Blume–Capel model on the triangular lattice, with J₁, J₂, J₃ and D

The infinite triangular lattice consists of the integer points (x, y), with metric R² = x² + xy + y². Each site has a spin S = 0 or ±1, and H = Σ J SᵢSⱼ + Σ D Sᵢ², counting each pair once, with couplings labelled by symmetry class.

class | R² | example | pairs per site
1 | 1 | (0,0) to (1,0) | 3
2 | 3 | (0,0) to (1,1) | 3
3 | 4 | (0,0) to (2,0) | 3

Bound the ground-state energy per site, E₀, for (J₁, J₂, J₃, D) = (5, −1, 4, 6), (−12, 2, 5, 22), (−8, 3, 3, 9), (4, 1, 1, 1), (2, 2, −1, 2), (3, 2, 1, 1) and (3, −1, 1, 1).

With spatial averages Q = ⟨S²⟩ and C = ⟨SᵢSⱼ⟩, the energy per site is E = 3J₁C₁ + 3J₂C₂ + 3J₃C₃ + DQ. An inequality that holds in every state of a small cluster can be averaged over all the cluster's symmetry images. That makes it a linear constraint on these moments in any configuration, periodic or not. Below, a, b, c, … are the values on a cluster's sites, in order, and brackets give the classes of their pairs. Each step adds a constraint that the last optimum violates, and minimizes E again. The steps were picked from a wider search, with the final certificate known.

For (5, −1, 4, 6), E = 6Q + 15C₁ − 3C₂ + 12C₃. Term by term, E ≥ −30 at the moments (Q, C₁, C₂, C₃) = (0, −1, 1, −1).
On the pair a (0,0), b (1,1) [in class 2], the integer N = a−b has ⟨N⟩ = 0 and ⟨N²⟩ = 2Q − 2C₂, so N(N−1) ≥ 0 gives L₁ = Q − C₂ ≥ 0. It was −1 at the last optimum; now linear programming gives E ≥ −27 at (0, −1, 0, −1).
On (0,0), (1,0) [in class 1], a² + b² + 2ab ≥ 0 in all 3² states, so L₂ = Q + C₁ ≥ 0. It was −1; now E ≥ −24 at (1, −1, 1, −1).
On the equilateral triangle a (0,0), b (2,0), c (0,2) [all pairs in class 3], ab + ac + bc ≥ −1 in all 3³ states, so L₃ = 1 + 3C₃ ≥ 0. It was −2; now E ≥ −16 at (1, −1, 1, −1/3).
On (0,0), (1,0), (0,1) [all pairs in class 1], ab + ac + bc ≥ −1 in all 3³ states, so L₄ = 1 + 3C₁ ≥ 0. It was −2; now E ≥ −8 at (1/3, −1/3, 1/3, −1/3).
On the sites of L₃, a² + b² + c² + 2ab + 2ac + 2bc ≥ 0 in all 3³ states, so L₅ = Q + 2C₃ ≥ 0. It was −1/3; now E ≥ −7 at (2/3, −1/3, 2/3, −1/3).
The certificate is E + 7 = 3L₁ + 2L₃ + 5L₄ + 3L₅, in which no term is negative. From above, a search of periodic cells suggests S = −1 where x − y ≡ 0 mod 3; S = +1 for 2; otherwise S = 0 (3-site √3×√3 cell). Per cell SᵢSⱼ sums to −3 over 9, 6 over 9 and −3 over 9 pairs, which matches the optimum, so E₀ = −7.
Relative to the ordering energy (a uniformly random configuration’s energy minus this one’s), 4 + 7 = 11, the gap went 209%, 182%, 155%, 82%, 9.1%, 0, and dropping one constraint reopens it to 9.1% (L₁), 9.1% (L₃), 82% (L₄) or 9.1% (L₅). For general couplings the multipliers are −3J₂ on L₁, (3J₃ − 6J₂ − 2D)/3 on L₃, J₁ on L₄ and 3J₂ + D on L₅. Varying J₂ alone, the proof holds for −2 ≤ J₂ ≤ 0. Below −2 the structure is beaten by S = −1 where x − y ≡ 0 mod 3; otherwise S = +1 (3-site √3×√3 cell), with moments (1, −1/3, 1, −1/3).

For (−12, 2, 5, 22), E = 22Q − 36C₁ + 6C₂ + 15C₃. With L₁ to L₅, E ≥ −42 at (0, 1, −1, 0).
On the sites of L₂, (a−b)(a−b−1) ≥ 0 gives L₆ = Q − C₁ ≥ 0. It was −1; now E ≥ −25 at (1, 1, −1, −1/3).
On (0,0), (1,0), (2,0) [ab, bc in class 1; ac in 3], (2b−a−c)(2b−a−c−1) ≥ 0 gives L₇ = 3Q − 4C₁ + C₃ ≥ 0. It was −4/3; now E ≥ −13 at (1, 2/3, −1, −1/3).
On the sites of L₇, a² + 2b² + c² − 3ab + 2ac − 3bc ≥ 0 in all 3³ states, so L₈ = 2Q − 3C₁ + C₃ ≥ 0. It was −1/3; now E ≥ −9 at (1, 5/9, −1, −1/3).
On the centred triangle a (1,−1), b (−1,0), c (0,0), d (0,1), add these lines, whose means follow the arrows:
  2c² + a² + b² + d² → 5Q
  −3(ac + bc + cd) → −9C₁
  2(ab + ad + bd) → 6C₂
Over 3⁴ states the least sum is 0, so L₉ = 5Q − 9C₁ + 6C₂ ≥ 0. It was −6; now E ≥ −3 at (1, 5/9, 0, −1/3).
On a (0,0), b (1,0), c (2,0), d (0,1), e (0,2), add:
  2a² + b² + c² + d² + e² → 6Q
  2bd − 2(bc + de) − 3(ab + ad) → −8C₁
  −2(be + cd) → −4C₂
  3(ac + ae) + 2ce → 8C₃
Over 3⁵ states the least sum is 0, so L₁₀ = 3Q − 4C₁ − 2C₂ + 4C₃ ≥ 0. It was −5/9; now E ≥ −1 at (1, 2/3, 1/6, 0).
On a (1,−1), b (0,0), c (1,0), d (2,0), e (0,1), add:
  3c² + a² + d² + e² → 6Q
  −bc − 4(ac + cd + ce) → −13C₁
  3ae + 2(ad + de) → 7C₂
  bd → C₃
Over 3⁵ states the least sum is −1, so L₁₁ = 1 + 6Q − 13C₁ + 7C₂ + C₃ ≥ 0. It was −1/2; now E ≥ −2/3 at (2/3, 4/9, 1/9, 0).
The certificate is E + 2/3 = (1/5)L₈ + (7/5)L₉ + (53/15)L₁₀ + (2/3)L₁₁. Take S = −1 where y ≡ 0, 1 mod 6; S = +1 for 3, 4; otherwise S = 0 (6-site cell). Per cell SᵢSⱼ sums to 8 over 18, 2 over 18 and 0 over 18 pairs, which matches the optimum, so E₀ = −2/3.
Relative to the ordering energy, 44/3 + 2/3 = 46/3, the gap went 270%, 159%, 80%, 54%, 15%, 2.2%, 0, and dropping one constraint reopens it to 0.15% (L₈), 5.1% (L₉), 13% (L₁₀) or 2.2% (L₁₁). The simpler choice of S = 0 everywhere has moments (0, 0, 0, 0), so the certificate's nonzero term is L₁₁ = 1, and it lies (2/3)·1 = 2/3 above the lower bound.

For (−8, 3, 3, 9), E = 9Q − 24C₁ + 9C₂ + 9C₃. With L₁ to L₁₁, E ≥ −107/18 at (1, 25/54, −5/54, −1/3).
On the sites of L₇, −ab + ac − bc ≥ −1 in all 3³ states, so L₁₂ = 1 − 2C₁ + C₃ ≥ 0. It was −7/27; now E ≥ −58/11 at (26/33, 1/3, −5/33, −1/3).
On a (−1,0), b (0,0), c (1,0), d (2,0), e (0,1), f (0,2), add:
  2b² → 2Q
  −(cd + ef) − 2(ab + bc + be) → −8C₁
  ae → C₂
  2(bd + bf) + ac + df → 6C₃
Over 3⁶ states the least sum is −3, so L₁₃ = 3 + 2Q − 8C₁ + C₂ + 6C₃ ≥ 0. It was −8/33; now E ≥ −5 at (1, 1/3, −1/3, −1/3).
The certificate is E + 5 = (1/14)L₃ + (9/7)L₉ + (15/14)L₁₂ + (9/7)L₁₃. Take S = −1 where y ≡ 0, 1 mod 4; otherwise S = +1 (4-site cell). Per cell SᵢSⱼ sums to 4 over 12, −4 over 12 and −4 over 12 pairs, which matches the optimum, so E₀ = −5.
Relative to the ordering energy, 6 + 5 = 11, the gap went 8.6%, 2.5%, 0, and dropping one constraint reopens it to 2.5% (L₁₃). Dropping just L₃, L₉ or L₁₂ costs nothing. As C₁ = 1/3 + (1/6)L₃ − (1/2)L₁₂, any configuration within ε of E₀ has 1/3 − (7/15)ε ≤ C₁ ≤ 1/3 + (7/3)ε.

For (4, 1, 1, 1), E = Q + 12C₁ + 3C₂ + 3C₃. With L₁ to L₁₃, E ≥ −22/3 at (2/3, −1/3, −1, −1/3).
On (2,0), (0,1), (1,2) [all pairs in class 2], ab + ac + bc ≥ −1 in all 3³ states, so L₁₄ = 1 + 3C₂ ≥ 0. It was −2; now E ≥ −16/3 at (2/3, −1/3, −1/3, −1/3).
On the rhombus a (0,0), b (1,0), c (0,1), d (1,1), add:
  2(b² + c²) + a² + d² → 6Q
  4bc + 3(ab + ac + bd + cd) → 16C₁
  2ad → 2C₂
Over 3⁴ states the least sum is 0, so L₁₅ = 3Q + 8C₁ + C₂ ≥ 0. It was −1; now E ≥ −5 at (1, −1/3, −1/3, −1/3).
On a (0,0), b (1,0), c (2,0), d (0,1), e (1,1), f (0,2), add:
  3(b² + d² + e²) + 2(a² + c² + f²) → 15Q
  6(bd + be + de) + 5(ab + ad + bc + ce + df + ef) → 48C₁
  5(ae + bf + cd) → 15C₂
  4(ac + af + cf) → 12C₃
Over 3⁶ states the least sum is 0, so L₁₆ = 5Q + 16C₁ + 5C₂ + 4C₃ ≥ 0. It was −10/3; now E ≥ −3 at (1, −1/3, 1/3, −1/3).
The certificate is E + 3 = (1/5)L₃ + (4/5)L₄ + (3/5)L₁₆ + 2(1 − Q). Take S = −1 where x − y ≡ 0, 1 mod 4; otherwise S = +1 (4-site cell). Per cell SᵢSⱼ sums to −4 over 12, 4 over 12 and −4 over 12 pairs, which matches the optimum, so E₀ = −3.
Relative to the ordering energy, 2/3 + 3 = 11/3, the gap went 118%, 64%, 55%, 0, and dropping one constraint reopens it to 2.7% (L₃), 9.1% (L₄) or 55% (L₁₆). For general couplings the multipliers are (5J₃ − 4J₂)/5 on L₃, (5J₁ − 16J₂)/5 on L₄, 3J₂/5 on L₁₆ and 3J₂ − D on (1 − Q). Varying J₃ alone, the proof holds for J₃ ≥ 4/5.

For (2, 2, −1, 2), E = 2Q + 6C₁ + 6C₂ − 3C₃. With L₁ to L₁₆, E ≥ −5 at (1, −1/3, −1/3, 1).
The certificate is E + 5 = (7/4)L₁₄ + (3/4)L₁₅ + (1/4)(1 − Q) + 3(1 − C₃). Take S = −1 where y ≡ 0 mod 2; otherwise S = +1 (2-site cell). Per cell SᵢSⱼ sums to −2 over 6, −2 over 6 and 6 over 6 pairs, which matches the optimum, so E₀ = −5.
Relative to the ordering energy, 4/3 + 5 = 19/3, dropping one constraint reopens the gap to 55% (L₁₄) or 13% (L₁₅). The simpler choice of S = 0 everywhere has moments (0, 0, 0, 0), so the certificate's nonzero terms are L₁₄ = 1, 1 − Q = 1 and 1 − C₃ = 1, and it lies (7/4)·1 + (1/4)·1 + 3·1 = 5 above the lower bound.

For (3, 2, 1, 1), E = Q + 9C₁ + 6C₂ + 3C₃. With L₁ to L₁₆, E ≥ −25/8 at (1, −1/8, −1/3, −1/3).
On the regular hexagon a (1,0), b (2,0), c (0,1), d (2,1), e (0,2), f (1,2), add:
  a² + b² + c² + d² + e² + f² → 6Q
  2(ab + ac + bd + ce + df + ef) → 12C₁
  2(ad + ae + bc + bf + cf + de) → 12C₂
  2(af + be + cd) → 6C₃
Over 3⁶ states the least sum is 0, so L₁₇ = Q + 2C₁ + 2C₂ + C₃ ≥ 0. It was −1/4; now E ≥ −11/4 at (1, −1/4, −1/3, 1/6).
On the centred hexagon a (1,0), b (2,0), c (0,1), d (1,1), e (2,1), f (0,2), g (1,2), add:
  ab + ac + ad + bd + be + cd + cf + de + df + dg + eg + fg → 12C₁
  ae + af + bc + bg + cg + ef → 6C₂
  ag + bf + ce → 3C₃
Over 3⁷ states the least sum is −3, so L₁₈ = 1 + 4C₁ + 2C₂ + C₃ ≥ 0. It was −1/2; now E ≥ −2 at (1, 0, −1/3, −1/3).
The certificate is E + 2 = (1/12)L₃ + (1/6)L₁₄ + L₁₇ + (7/4)L₁₈. Take S = −1 where 2x − y ≡ 0, 1, 3, 6 mod 8; otherwise S = +1 (8-site cell). Per cell SᵢSⱼ sums to 0 over 24, −8 over 24 and −8 over 24 pairs, which matches the optimum, so E₀ = −2.
Relative to the ordering energy, 2/3 + 2 = 8/3, the gap went 42%, 28%, 0, and dropping one constraint reopens it to 14% (L₁₇) or 28% (L₁₈). Dropping just L₃ or L₁₄ costs nothing. For general couplings the multipliers are (12J₃ − 3J₁ − 2D)/12 on L₃, (6J₂ − 3J₁ − 2D)/6 on L₁₄, D on L₁₇ and (3J₁ − 2D)/4 on L₁₈. Varying J₂ alone, the proof holds for J₂ ≥ 11/6.

For (3, −1, 1, 1), E = Q + 9C₁ − 3C₂ + 3C₃. With L₁ to L₁₈, E ≥ −6 at (1, −1/3, 1, −1/3).
The certificate is E + 6 = L₁ + L₃ + 3L₄ + 2(1 − C₂). Take S = −1 where x − y ≡ 0 mod 3; otherwise S = +1 (3-site √3×√3 cell). Per cell SᵢSⱼ sums to −3 over 9, 9 over 9 and −3 over 9 pairs, which matches the optimum, so E₀ = −6.
Relative to the ordering energy, 2/3 + 6 = 20/3, dropping one constraint reopens the gap to 5.0% (L₁), 7.5% (L₃) or 23% (L₄). As Q = 1 + L₁ − (1 − C₂), and Q ≤ 1 always, any configuration within ε of E₀ has 1 − (1/2)ε ≤ Q ≤ 1.

The searches whose results were kept took 0.6 s.